Casimir bounds for a Heisenberg magnet in a field on a graph of five sites and seven bonds

Site i has spin sᵢ and spin vector Sᵢ (ħ = 1). Enclose the lowest eigenvalue E₀ of
  H = 2S₁·S₂ + 2S₁·S₃ + 2S₁·S₄ + 2S₂·S₅ + S₃·S₄ + 2S₃·S₅ + 2S₄·S₅ − 3Σᵢ Sᵢᶻ, with all spins 1

Giving each term its own lowest eigenvalue, E₀ ≥ −41. Larger blocks can do better, and the addition of angular momenta solves some of them.

If the spins of two groups of sites add up to p ≥ q, the scalar product of their spin vectors is at least −q(p + 1). Two groups of sites whose spins add up to p and q have, at total spin S, a scalar product of at least [S(S+1) − p(p+1) − q(q+1)]/2. When a block's field μ equals one of its allowed values of S, S(S+1)/2 − μS is least there. Allowing single bonds to take shares of the field, write H as the sum of the left sides in
  S₁·S₂ ≥ −1·2 = −2
  S₁·S₂ − (S₁ + S₂)ᶻ ≥ (2 − 2·2)/2 − 1 = −2
  (1/2)S₁·S₃ ≥ −(1/2)·1·2 = −1
  (3/2)[S₁·S₃ − (S₁ + S₃)ᶻ] ≥ (3/2)[(2 − 2·2)/2 − 1] = −3
  (3/2)S₁·S₄ ≥ −(3/2)·1·2 = −3
  (1/2)[S₁·S₄ − (S₁ + S₄)ᶻ] ≥ (1/2)[(2 − 2·2)/2 − 1] = −1
  2[S₂·S₅ − (S₂ + S₅)ᶻ] ≥ 2[(2 − 2·2)/2 − 1] = −4
  (1/2)[S₃·S₄ − (S₃ + S₄)ᶻ] ≥ −1
  (1/2)[S₃·S₄ − 2(S₃ + S₄)ᶻ] ≥ (1/2)[(6 − 2·2)/2 − 4] = −3/2
  2S₃·S₅ ≥ −2·1·2 = −4
  S₄·S₅ ≥ −2
  S₄·S₅ − (S₄ + S₅)ᶻ ≥ −2
The shared terms add up: 1 + 1 = 2 for S₁·S₂, S₄·S₅; −1 − 3/2 − 1/2 = −3 for S₁ᶻ; −1 − 2 = −3 for S₂ᶻ; 1/2 + 3/2 = 2 for S₁·S₃; −3/2 − 1/2 − (1/2)·2 = −3 for S₃ᶻ; 3/2 + 1/2 = 2 for S₁·S₄; −1/2 − 1/2 − (1/2)·2 − 1 = −3 for S₄ᶻ; −2 − 1 = −3 for S₅ᶻ; 1/2 + 1/2 = 1 for S₃·S₄. So E₀ ≥ −53/2 = −26.5.

Allowing stars (a site with some of its neighbours), write H as the sum of the left sides in
  (3/10)[S₁·S₂ − (S₁ + S₂)ᶻ] ≥ (3/10)[(2 − 2·2)/2 − 1] = −3/5
  (1/10)[S₁·S₃ − (S₁ + S₃)ᶻ] ≥ (1/10)[(2 − 2·2)/2 − 1] = −1/5
  S₁·S₄ − (S₁ + S₄)ᶻ ≥ −2
  (11/10)[S₂·S₅ − (S₂ + S₅)ᶻ] ≥ (11/10)[(2 − 2·2)/2 − 1] = −11/5
  (7/10)[S₃·S₄ − (S₃ + S₄)ᶻ] ≥ (7/10)[(2 − 2·2)/2 − 1] = −7/5
  (4/5)[S₃·S₅ − (S₃ + S₅)ᶻ] ≥ (4/5)[(2 − 2·2)/2 − 1] = −8/5
  (11/10)[S₄·S₅ − (S₄ + S₅)ᶻ] ≥ −11/5
  (7/10)[S₁·(S₂ + S₃) − 2(S₁ + S₂ + S₃)ᶻ] ≥ (7/10)[(6 − 2 − 6)/2 − 4] = −7/2
  (1/10)[S₁·(S₂ + S₄) − 2(S₁ + S₂ + S₄)ᶻ] ≥ (1/10)[(6 − 2 − 6)/2 − 4] = −1/2
  (9/10)S₁·(S₂ + S₃ + S₄) ≥ −(9/10)·1·4 = −18/5
  (3/10)S₃·(S₁ + S₄ + S₅) ≥ −(3/10)·1·4 = −6/5
  (9/10)S₅·(S₂ + S₃ + S₄) ≥ −18/5
Here 3/10 + 7/10 + 1/10 + 9/10 = 2 for S₁·S₂; −3/10 − 1/10 − 1 − (7/10)·2 − (1/10)·2 = −3 for S₁ᶻ; −3/10 − 11/10 − (7/10)·2 − (1/10)·2 = −3 for S₂ᶻ; 1/10 + 7/10 + 9/10 + 3/10 = 2 for S₁·S₃; −1/10 − 7/10 − 4/5 − (7/10)·2 = −3 for S₃ᶻ; 1 + 1/10 + 9/10 = 2 for S₁·S₄; −1 − 7/10 − 11/10 − (1/10)·2 = −3 for S₄ᶻ; 11/10 + 9/10 = 2 for S₂·S₅, S₄·S₅; −11/10 − 4/5 − 11/10 = −3 for S₅ᶻ; 7/10 + 3/10 = 1 for S₃·S₄; 4/5 + 3/10 + 9/10 = 2 for S₃·S₅. So E₀ ≥ −113/5 = −22.6.

Over all pairs of a group with total spin S, Σ Sᵢ·Sⱼ = [S(S+1) − Σ sᵢ(sᵢ+1)]/2. Allowing fully connected groups, write H as the sum of the left sides in
  S₁·S₂ − (S₁ + S₂)ᶻ ≥ −2
  (4/5)[S₁·S₃ − (S₁ + S₃)ᶻ] ≥ −8/5
  (4/5)[S₁·S₄ − (S₁ + S₄)ᶻ] ≥ −8/5
  (2/5)[S₂·S₅ − (S₂ + S₅)ᶻ] ≥ (2/5)[(2 − 2·2)/2 − 1] = −4/5
  S₁·(S₂ + S₃ + S₄) ≥ −1·4 = −4
  (2/5)[S₅·(S₂ + S₃) − 2(S₂ + S₃ + S₅)ᶻ] ≥ (2/5)[(6 − 2 − 6)/2 − 4] = −2
  (2/5)[S₅·(S₂ + S₄) − 2(S₂ + S₄ + S₅)ᶻ] ≥ −2
  (4/5)S₅·(S₂ + S₃ + S₄) ≥ −(4/5)·1·4 = −16/5
  (1/5)[S₁·S₃ + S₁·S₄ + S₃·S₄ − 2(S₁ + S₃ + S₄)ᶻ] ≥ (1/5)[(6 − 3·2)/2 − 4] = −4/5
  (3/5)[S₃·S₄ + S₃·S₅ + S₄·S₅ − (S₃ + S₄ + S₅)ᶻ] ≥ (3/5)[(2 − 3·2)/2 − 1] = −9/5
  (1/5)[S₃·S₄ + S₃·S₅ + S₄·S₅ − 2(S₃ + S₄ + S₅)ᶻ] ≥ −4/5
Here 1 + 1 = 2 for S₁·S₂; −1 − 4/5 − 4/5 − (1/5)·2 = −3 for S₁ᶻ; −1 − 2/5 − (2/5)·2 − (2/5)·2 = −3 for S₂ᶻ; 4/5 + 1 + 1/5 = 2 for S₁·S₃, S₁·S₄; −4/5 − (2/5)·2 − (1/5)·2 − 3/5 − (1/5)·2 = −3 for S₃ᶻ, S₄ᶻ; 2/5 + 2/5 + 2/5 + 4/5 = 2 for S₂·S₅; −2/5 − (2/5)·2 − (2/5)·2 − 3/5 − (1/5)·2 = −3 for S₅ᶻ; 2/5 + 4/5 + 3/5 + 1/5 = 2 for S₃·S₅, S₄·S₅; 1/5 + 3/5 + 1/5 = 1 for S₃·S₄. So E₀ ≥ −103/5 = −20.6.

Allowing bipartite blocks (two groups with every bond between them), write H as the sum of the left sides in
  (1/2)(−S₂ᶻ) ≥ −1/2
  (1/2)[S₁·S₃ + S₁·S₄ + S₃·S₄ − (S₁ + S₃ + S₄)ᶻ] ≥ (1/2)[(2 − 3·2)/2 − 1] = −3/2
  (1/2)[S₃·S₄ + S₃·S₅ + S₄·S₅ − (S₃ + S₄ + S₅)ᶻ] ≥ −3/2
  (1/2)[(S₁ + S₅)·(S₂ + S₃) − (S₁ + S₂ + S₃ + S₅)ᶻ] ≥ (1/2)[(2 − 2·6)/2 − 1] = −3
  (1/2)[(S₁ + S₅)·(S₂ + S₄) − (S₁ + S₂ + S₄ + S₅)ᶻ] ≥ −3
  (1/4)(S₁ + S₅)·(S₂ + S₃ + S₄) ≥ −(1/4)·2·4 = −2
  (3/4)[(S₁ + S₅)·(S₂ + S₃ + S₄) − 2(S₁ + S₂ + S₃ + S₄ + S₅)ᶻ] ≥ (3/4)[(6 − 6 − 12)/2 − 4] = −15/2
Here −1/2 − 1/2 − 1/2 − (3/4)·2 = −3 for S₂ᶻ, S₁ᶻ, S₃ᶻ, S₄ᶻ, S₅ᶻ; 1/2 + 1/2 + 1/4 + 3/4 = 2 for S₁·S₃, S₁·S₄, S₃·S₅, S₄·S₅, S₁·S₂, S₂·S₅; 1/2 + 1/2 = 1 for S₃·S₄. So E₀ ≥ −19.

For an upper bound, take the state with
  S₂ + S₃ + S₄ (spin 3) and S₁ + S₅ (spin 2) coupled to spin 1 up, with scalar product −8 and ⟨S₁ᶻ⟩ = ⟨S₅ᶻ⟩ = −1/2, ⟨S₂ᶻ⟩ = ⟨S₃ᶻ⟩ = ⟨S₄ᶻ⟩ = 2/3
In a group of sites at its largest spin p, Sᵢ acts as sᵢ/p times the group's spin, and an inner bond gives sᵢsⱼ. The moments follow from a rule: if spins p and q are coupled to total spin S with Sᶻ = S, the first has the mean z component [S(S+1) + p(p+1) − q(q+1)]/(2S + 2). This gives ⟨H⟩ = 2·(−4/3) + 2·(−4/3) + 2·(−4/3) + 2·(−4/3) + 1 + 2·(−4/3) + 2·(−4/3) − 3 = −18.

Hence −19 ≤ E₀ ≤ −18, a gap of 5.6% of the trial energy's depth below the spectrum's mean (at 0). Numerically (uncertified) E₀ ≈ −18.0000, so the lower bound has all of the slack.